H₄³⁺ as an irregular planar cluster: a lower bound from the local energy of a combination of Slater functions

An electron moves around these fixed nuclei, with positions (x, y, z) in bohr:
  1: charge 1 at (2.6, 0.4, 0)
  2: charge 1 at (0.2, 0.9, 0)
  3: charge 1 at (0.2, −1.6, 0)
  4: charge 1 at (−2.9, 0.3, 0)
E is the ground-state energy. In atomic units, without the constant repulsion between the nuclei, H = −∇²/2 + V, where V is the sum over the nuclei of −(charge)/(distance from the nucleus). Write Δ for ∇².
A variational calculation with many Gaussians gives E ≈ −1.7161 (computed). The task is to prove a lower bound without a basis set.

Terms that are alike share a coefficient, and are written as sums:
  Σ is over all the nuclei
  Σ_A is over nucleus 1
  Σ_B is over nucleus 2
  Σ_K is over the pair (1, 2), 2.5 apart
  Σ_L is over the pair (2, 3), 2.5 apart
  Σ_M is over the pair (1, 3), 3.1 apart
  Σ_N is over the pair (2, 4), 3.2 apart
  Σ_O is over the pair (3, 4), 3.6 apart
  Σ_T is over the triple (1, 2, 3)
Inside a sum, a, b and d are the electron's distances from the first, second and third nucleus. So |∇a| = 1 and Δa = 2/a, and c = ∇a·∇b is the cosine of the angle between the directions to the two nuclei. Also r² = x² + y² + z².

For a positive function P, which may have cusps but no kink across a surface, the local energy of φ = P is
  W = Hφ/φ = V − ΔP/(2P).
For any state ψ, integration by parts gives ⟨ψ|H − W|ψ⟩ = ∫|∇ψ − ψ∇φ/φ|²/2 ≥ 0, so E ≥ inf W (Barta's inequality). If P is a linear combination of fixed functions, W ≥ a given bound is one linear constraint on the coefficients for each point, so the best bound comes from linear programs, and needs no integrals. Only a few constraints are active. Adding a multiple of f to P changes W at the rate ((V − W)f − Δf/2)/P. The sum of these rates, weighted by the active constraints' Lagrange multipliers, is the rate at which the best bound starts to change, so it gives the coefficient's sign. The exception is an f that outgrows P far away, as a negative coefficient would then make P negative. Limits are for ε → 0⁺. Where W diverges, the constraint is that its leading coefficient is not negative, and the rates are those of that coefficient. The rates use the printed coefficients. Multipliers and optimized values are only computed. The multipliers add up to 1, apart from those where W diverges, and negligible ones are left out. “Proved” means that P > 0 and W ≥ the bound were verified for all configurations by interval arithmetic on boxes, with 1/r as a coordinate far away, and with each pole bounded through its coefficient. Proved bounds are rounded down, and the gaps and their percentages come from the bounds and E as printed.

Far away, W tends to −k²/2 if P falls off as exp(−kr), so the bound can only approach E if k ≤ √(−2E) ≈ 1.85. Start with equal orbitals on all the nuclei, P = Σ(exp(−1.5a)). At a nucleus, W has a pole with coefficient 1.5/P minus the charge. For one nucleus of each kind:
  nucleus 1: P ≈ 1.035, coefficient 0.449
  nucleus 2: P ≈ 1.058, coefficient 0.418
  nucleus 3: P ≈ 1.037, coefficient 0.446
  nucleus 4: P ≈ 1.013, coefficient 0.481
No pole is negative, and E ≥ −2.34 is proved, which leaves a gap of 0.62 to the computed E. W is lowest at (0.9, −0.2, 0), 1.3 from nucleus 2, which is constraint (1).

Each new term comes from a scan of simple ones, with exponents and constants sized from the variational calculation. Every candidate in turn is added, with all the coefficients roughly optimized, and is set aside if that fails or makes them very large. One of the rest is picked by how close its bound comes to the computed E, with a penalty for a long formula. The other candidates shown are sampled afterwards, favouring those that gain, but leaving out any that beat it or nearly tie. Pairs of the candidates shown are tried too, though some may be skipped. A pair is kept only if it looks clearly better than those tried that include the term picked and have no tiny coefficient. These tries are reported only when they are adopted.

Round 1. About 190 candidates are tried for a term βf, including these:
  f = Σ_M(ab exp(−0.75a − 0.75b)), Δf = Σ_M((2a/b + 2b/a − 3a − 3b + 2c + 1.125ab − 1.5ac − 1.5bc + 1.125abc) exp(−0.75a − 0.75b)). It outgrows P far away, so β ≥ 0.
  f = Σ_K(a² exp(−1.5b)), Δf = Σ_K((6 − 3a²/b + 2.25a² − 6ac) exp(−1.5b)). It outgrows P far away, so β ≥ 0.
  f = Σ_T((a + b + d) exp(−0.5a − 0.5b − 0.5d)). It outgrows P far away, so β ≥ 0.
  f = Σ_N((a − b) exp(−1.5a)), Δf = Σ_N((2/a − 2/b − 6 + 3b/a + 2.25a − 2.25b + 3c) exp(−1.5a)).
With all the coefficients optimized again:
  f | rate at (1) | best β | bound
  Σ_M(ab exp(−0.75a − 0.75b)) | 0.47 | 0.96 | −2.15
  Σ_K(a² exp(−1.5b)) | −1.7 | no gain (meaning under about 1% of what is left to gain)
  Σ_T((a + b + d) exp(−0.5a − 0.5b − 0.5d)) | 0.99 | 0.90 | −2.04
  Σ_N((a − b) exp(−1.5a)) | −0.15 | no gain
Keep Σ_T((a + b + d) exp(−0.5a − 0.5b − 0.5d)), so that P = Σ(exp(−1.5a)) + β Σ_T((a + b + d) exp(−0.5a − 0.5b − 0.5d)).
With β = 0.9, E ≥ −2.04 is proved, which leaves a gap of 0.32.
At the optimum, the active constraint is:
  (1) (0.42, 0.25, 0), 0.69 from nucleus 2: multiplier 1

Round 2. About 190 candidates are tried for a term γf, including these:
  f = Σ_N(exp(−0.75a − 1.5b)), Δf = Σ_N((−1.5/a − 3/b + 2.8125 + 2.25c) exp(−0.75a − 1.5b)).
  f = Σ_T(abd exp(−0.5a − 0.5b − 0.5d)). It outgrows P far away, so γ ≥ 0.
  f = Σ_B(exp(−1.5a)), Δf = Σ_B((2.25 − 3/a) exp(−1.5a)).
  f = Σ_A(exp(−1.5a)), Δf = Σ_A((2.25 − 3/a) exp(−1.5a)).
  f = z² exp(−2√(2 + r²)), Δf = (2 + 4r²z²/(2 + r²) + 2r²z²/((2 + r²)√(2 + r²)) − 14z²/√(2 + r²)) exp(−2√(2 + r²)).
  f = Σ_L(a exp(−1.5b)), Δf = Σ_L((2/a − 3a/b + 2.25a − 3c) exp(−1.5b)).
With all the coefficients optimized again:
  f | rate at (1) | best γ | bound
  Σ_N(exp(−0.75a − 1.5b)) | −0.0045 | no gain
  Σ_T(abd exp(−0.5a − 0.5b − 0.5d)) | −0.38 | no gain
  Σ_B(exp(−1.5a)) | 0.14 | 0.45 | −2.02
  Σ_A(exp(−1.5a)) | −0.051 | −0.42 | −2.02
  z² exp(−2√(2 + r²)) | −0.058 | −1.0 | −1.98
  Σ_L(a exp(−1.5b)) | −0.25 | −0.17 | −2.01
Keep z² exp(−2√(2 + r²)), so that P = Σ(exp(−1.5a)) + β Σ_T((a + b + d) exp(−0.5a − 0.5b − 0.5d)) + γz² exp(−2√(2 + r²)).
With γ = −1 and β = 0.9, E ≥ −1.99 is proved, which leaves a gap of 0.27.
At the optimum, the active constraints are:
  (1) (0.55, 0.37, 0), 0.64 from nucleus 2: multiplier 0.78
  (2) (−0.5, 0, 1.1), 1.6 from nucleus 2: multiplier 0.22

Round 3. So far k = 1.5. Try other values in P = Σ(exp(−ka)) + β Σ_T((a + b + d) exp(−ka/3 − kb/3 − kd/3)) + γz² exp(−2√(2 + r²)), with k/3 rounded up to two digits, optimizing the coefficients for each:
  k = 1.3: −2.030
  k = 1.4: −2.007
  k = 1.5: −1.982
  k = 1.6: −2.012
  k = 1.7: −2.074
  k = 1.8: −2.152
So k stays at 1.5.

Round 4. About 190 candidates are tried for a term δf, including these:
  f = Σ_K((a + b)² exp(−0.75a − 0.75b)), Δf = Σ_K((4(a + b)/a − 1.5(a + b)²/a + 4(a + b)/b − 1.5(a + b)²/b + 4(1 + c) − 6(1 + c)(a + b) + 1.125(1 + c)(a + b)²) exp(−0.75a − 0.75b)). It outgrows P far away, so δ ≥ 0.
  f = Σ_O(a² exp(−1.5b)), Δf = Σ_O((6 − 3a²/b + 2.25a² − 6ac) exp(−1.5b)). It outgrows P far away, so δ ≥ 0.
  f = Σ_L((a + b) exp(−0.75a − 0.75b)), Δf = Σ_L((2/a + 2/b − 6 − 1.5a/b − 1.5b/a + 1.125a + 1.125b − 3c + 1.125ac + 1.125bc) exp(−0.75a − 0.75b)).
  f = Σ_B(a exp(−1.5a)), Δf = Σ_B((2/a − 6 + 2.25a) exp(−1.5a)).
  f = Σ_K(ab exp(−a − b)), Δf = Σ_K((2a/b + 2b/a − 4a − 4b + 2c + 2ab − 2ac − 2bc + 2abc) exp(−a − b)).
With all the coefficients optimized again:
  f | rates at (1), (2) | weighted sum | best δ | bound
  Σ_K((a + b)² exp(−0.75a − 0.75b)) | −0.79, 0.84 | −0.43 | no gain
  Σ_O(a² exp(−1.5b)) | −0.051, −0.32 | −0.11 | no gain
  Σ_L((a + b) exp(−0.75a − 0.75b)) | −0.041, 0.40 | 0.056 | 0.68 | −1.957
  Σ_B(a exp(−1.5a)) | 0.068, 0.25 | 0.11 | 0.22 | −1.964
  Σ_K(ab exp(−a − b)) | −0.062, 0.046 | −0.038 | −2.0 | −1.936
Keep Σ_K(ab exp(−a − b)), so that P = Σ(exp(−1.5a)) + β Σ_T((a + b + d) exp(−0.5a − 0.5b − 0.5d)) + γz² exp(−2√(2 + r²)) + δ Σ_K(ab exp(−a − b)).
With δ = −2, γ = −1.8 and β = 2.17, E ≥ −1.94 is proved, which leaves a gap of 0.22.

So far, P = Σ(exp(−1.5a)) + 2.17 Σ_T((a + b + d) exp(−0.5a − 0.5b − 0.5d)) − 1.8z² exp(−2√(2 + r²)) − 2 Σ_K(ab exp(−a − b))
gives E ≥ −1.94. The gap is 13% of the binding energy, −E.

The search went further. Those steps are left out, as each gained little or was not proved, but they did lead to a better bound. The best one proved is E ≥ −1.885, which leaves a gap of 0.17, and comes from
  P = Σ(exp(−1.5a)) + 2.63 Σ_T((a + b + d) exp(−0.5a − 0.5b − 0.5d)) − 2.4z² exp(−2√(2 + r²)) − Σ_K(ab exp(−a − b)) − 7y² exp(−2√(5 + r²)) − 4 Σ_M(ab exp(−a − b)).